Temple's bound for an excited level of the bare nuclei of AlH₃ with one electron, AlH₃¹⁵⁺

Nucleus 1 (charge 13) is at (0,0,0); nuclei 2–4 (charge 1) are at height z = 0, 3 from the z axis, at azimuths 0°, 120° and 240°. They are held fixed. An electron in ℝ³, at distances r₁, …, r₄ from them, has H = −½Δ − 13/r₁ − 1/r₂ − 1/r₃ − 1/r₄ in atomic units. We enclose the lowest level E that transforms like sin 3φ (φ is the azimuth) under D₃h, about the centroid, from a trial function's mean ⟨H⟩ and variance σ².

Bounds are rounded outwards (lower ones down, upper ones up), and gaps come from the printed numbers. Each basis's ⟨H⟩ and Eckart's numerator are rounded up, and ρ and Eckart's denominator down.

The point group D₃h makes the sites within {2–4} equivalent. The distances, which the sums use unrounded, are
site | to 1 | to 2 | to 3 | to 4 | others' charge/distance, summed
1 | 0 | 3 | 3 | 3 | 1.00
2 | 3 | 0 | 5.20 | 5.20 | 4.72

All trial functions below have E's symmetry. If ρ is at most the next level of that symmetry, then ⟨(H−E)(H−ρ)⟩ ≥ 0, so E ≥ ⟨H⟩ − σ²/(ρ − ⟨H⟩) once ⟨H⟩ < ρ. Birman–Schwinger with N Sturmian shells on each of the 4 sites and a bounded tail certifies these floors under the first three such levels:
N | lowest | second | third | time
2 | −15.2 | −14.3 | −14.3 | 5 ms
4 | −7.43 | −6.13 | −5.56 | 10 ms
6 | −6.83 | −4.84 | −3.68 | 10 ms
8 | −6.56 | −4.64 | −3.45 | 20 ms
12 | −6.37 | −4.49 | −3.31 | 70 ms
20 | −6.323 | −4.433 | −3.269 | 1.5 s
So take ρ = −4.44.

Now give each site Gaussians with exponents 0.1×2.5ʲ, j = 0–16 for p, 0–7 for d and 2–5 for f, and keep their combinations of that symmetry; the interval integrals take 1.4 s. Temple uses the Ritz vector, and Lehmann's bound is Temple's maximized over the basis, which grows in j or in angular momentum, whichever gives the smaller σ². The split is the percentage of σ² within 0.04 of a site, from 0.04 to 0.4, and beyond 0.4 (uncertified).
basis | size | ⟨H⟩ | σ² ≤ | split | Temple | Lehmann | its gap/(−E)
p, j≤4 | 5 | −3.974 | 0.853 | <1/<1/100 | none | none | –
p, j≤6 | 7 | −3.974 | 0.865 | <1/1/99 | none | none | –
p, j≤8 | 9 | −3.974 | 0.872 | <1/1/99 | none | none | –
p, j≤11 | 12 | −3.974 | 0.877 | <1/2/98 | none | none | –
p, j≤16 | 17 | −3.974 | 0.880 | <1/2/98 | none | none | –
pd, j≤16 | 25 | −4.567 | 1.46 | 1/4/95 | −16.07 | −13.88 | 147%
pdf, j≤16 | 37 | −6.3156 | 0.0359 | <1/31/69 | −6.335 | −6.329 | 0.21%
In the last row Temple's bound is 0.0359/1.88 ≈ 0.019 under ⟨H⟩, and doesn't beat the Sturmian floor −6.323.

Leaving out some of the 37 functions moves the two unrounded bounds as follows:
left out | ⟨H⟩ rises by | Lehmann falls by
j>8 | 2.2×10⁻⁸ | 1.7×10⁻⁷
exponents up to 0.25 | 3.2×10⁻⁵ | 0.0034
d | 0.00034 | 0.0034
f | 1.7 | 7.5
those on {1} | 1.3 | 0.92
those on {2–4} | 0.00093 | 0.0058

The second level's floor from N = 2, −14.3, is under E itself and can't serve as ρ. With ρ = −6.13 from N = 4, Temple's last gap would be 0.19 in place of 0.019. Lehmann's method with two levels under ρ = −3.27 gives E ≥ −6.325. Its floor for the second level of this symmetry is no better than the Sturmian one, which, with the second Ritz value, puts that level in [−4.433, −4.408], which is [1.882, 1.915] above E. By Eckart's inequality, at most (⟨H⟩ − E)/(ρ − E) ≤ 0.0074/1.88 ≤ 0.0040 of the last Ritz vector's squared norm lies outside the true state. Altogether −6.323 ≤ E ≤ −6.3156.